Bosons with three-body repulsion on the simple cubic lattice at fixed chemical potential: moment bootstrap

Each site of the infinite simple cubic lattice holds any number of bosons, n = b†b. A site has 6 neighbours.
H = −Σ_⟨ij⟩ (b_i†b_j + h.c.) + 5 Σ n_i(n_i − 1) + (5/6) Σ n_i(n_i − 1)(n_i − 2) − 4 Σ n_i.
Bound e, the lowest energy per site over all particle numbers.

Bounds and proved ranges are rounded outwards (lower ends down, upper ends up). Gaps come from the rounded bounds.

For a first lower bound, dropping (b_i − b_j)†(b_i − b_j) ≥ 0 from every bond leaves 5n(n − 1) + (5/6)n(n − 1)(n − 2) − 10n on each site. For n = 0, 1, 2, … this convex function starts 0, −10, −10, 5, so e ≥ −10.

Trial states give the upper bounds −6.918 from a mean-field product with ⟨n⟩ = 1.23 and |⟨b⟩| = 0.99; −6.953 from a product of clusters of 4 sites.

The bootstrap works with the moments of a large periodic lattice's ground state, which stays a ground state when averaged over the space group, complex conjugation and the global phase. Let 1 be a neighbour of site 0, and average over the choices. Then
e = −4⟨n⟩ + 5⟨b†²b²⟩ + (5/6)⟨b†³b³⟩ − 6⟨b₀†b₁⟩.
Minimizing this under constraints that the ground state obeys gives a lower bound. For any operators O, the matrix ⟨O†O′⟩ is positive (positivity), and ⟨[H, O]⟩ = 0 (stationarity). As no O can lower the energy, the matrix G(O, O′) = ½⟨O†[H, O′] + O′†[H, O]⟩ is positive too (stability). For example,
G(b, b) = 4⟨n⟩ − 10⟨b†²b²⟩ − (5/2)⟨b†³b³⟩ + 6⟨b₀†b₁⟩
G(b†, b†) = −4 + 16⟨n⟩ + (35/2)⟨b†²b²⟩ + (5/2)⟨b†³b³⟩ − 6⟨b₀†b₁⟩
G(n, n) = 6⟨b₀†b₁⟩
G(b², b²) = −2⟨b†²b²⟩ − 25⟨b†³b³⟩ − 5⟨b†⁴b⁴⟩ + 12⟨b₀†²b₀b₁⟩
G(b†b², b†b²) = −6⟨b†²b²⟩ − 36⟨b†³b³⟩ − (45/2)⟨b†⁴b⁴⟩ − (5/2)⟨b†⁵b⁵⟩ + 12⟨b₀†²b₀b₁⟩ + 6⟨b₀†³b₀²b₁⟩
G(b†², b†²) = 4 + 158⟨n⟩ + 212⟨b†²b²⟩ + 65⟨b†³b³⟩ + 5⟨b†⁴b⁴⟩ − 24⟨b₀†b₁⟩ − 12⟨b₀†²b₀b₁⟩
G(b, b†b²) = −6⟨b†²b²⟩ − 15⟨b†³b³⟩ − (5/2)⟨b†⁴b⁴⟩ + 6⟨b₀†²b₀b₁⟩

The first rung is positivity for the operators 1, b₀², b₀³, and b, b† and n on site 0 and its 6 neighbours. Later rungs add stationarity and stability, which grow with the moments in use, and these groups of operators with their adjoints (not counting any that the first rung has):
hops (12 operators): b_i†b_j, n_j on bonds at site 0
far (36 operators): b within two steps
cubics (62 operators): b_i, n_i b_i, n_i b_j, b_i†b_j² on the hops' bonds
pairs (25 operators): b_i², b_i b_j there
quartics (37 operators): b_i†²b_i², b_i†²b_i b_j, n_i n_j there
integers: ⟨O†(n₀ − m)(n₀ − m − 1)O′⟩ is positive, for m = 0…3 and O of degree 2 or less
Each dual certificate is checked in interval arithmetic. Its residual is controlled by a priori bounds ⟨b†ᵏbᵏ⟩ ≤ 2.0, 2.0, 1.7, 1.9, … for k = 1, 2, …, which follow from G(bᵏ, bᵏ) ≥ 0.

Each row keeps the earlier constraints. Where there was a choice, the first column shows the gap that each candidate would leave, and the best was taken. Gaps to −6.953 are relative to the size of the best trial state's hopping energy, which is 5.94.
gap if added | added | moments | largest matrix | e ≥ | gap | seconds (other candidates excluded)
– | first rung | 9 | 8 | −11.251 | 72% | 0.03
– | stationarity and stability | 18 | 8 | −11.251 | 72% | 0.03
hops 22%, far 72%, cubics 17%, pairs 72%, quartics 64%, integers 51% | cubics | 59 | 38 | −7.950 | 17% | 0.09
hops 8.3%, far 16%, pairs 17%, quartics 11%, integers 16% | hops | 93 | 38 | −7.445 | 8.3% | 0.1
far 7.8%, pairs 8.3%, quartics 8.0%, integers 8.2% | far | 124 | 56 | −7.414 | 7.8% | 0.3
pairs 7.8%, quartics 6.9%, integers 7.7% | quartics | 194 | 57 | −7.363 | 6.9% | 0.5
pairs 6.8%, integers 6.8% | integers | 194 | 57 | −7.358 | 6.8% | 0.5
– | pairs | 219 | 57 | −7.352 | 6.7% | 0.8
The last rung has 8 stationarity equations. Its gap is 10% without hops, 8.1% without cubics, 7.7% without quartics, 7.7% without stability, 7.5% without far, 6.8% without integers, 6.8% without pairs and 6.8% without stationarity.

Some optimal moments of the first and last rungs follow. They are uncertified, and quantities at an optimum use their unrounded values. Extremizing a moment on the last rung, with the energy held below the best trial state's, proves a range for it. A dash marks a first-rung moment that isn't in e.
moment | first rung | last rung | proved range
⟨n⟩ | 1.50 | 1.26 | 1.00 to 1.45
⟨b†²b²⟩ | 0.75 | 0.75 | 0.39 to 1.09
⟨b₀†b₁⟩ | 1.50 | 1.04 | 0.80 to 1.19
⟨n₀n₁⟩ | – | 1.50 | 0.93 to 2.03
⟨b†³b³⟩ | 0.00 | 0.16 | 0.03 to 0.45
The bounds leave open whether the density is exactly 1. In all, −7.352 ≤ e ≤ −6.953. Fitted to the last rung's moments, the operator A ≈ b₀ + 0.39n₀b₀ − 0.21 Σ_j b_j + 0.076n₀ Σ_j b_j − 0.12 Σ_j n_j b_j has ⟨A†A⟩ = 0.0087 before rounding, against 1.3 for its first term alone, so its square is a nearly tight constraint.

With stationarity, stability, cubics, hops and far added, at other chemical potentials:
coefficient of Σ n | e ≥ | trial state's e | ⟨n⟩
1 | −2.29 | −1.99 | 0.52 to 0.98
−3/2 | −4.55 | −4.16 | 0.76 to 1.25
−13/2 | −10.83 | −10.29 | 1.18 to 1.70
−9 | −14.75 | −14.14 | 1.37 to 1.89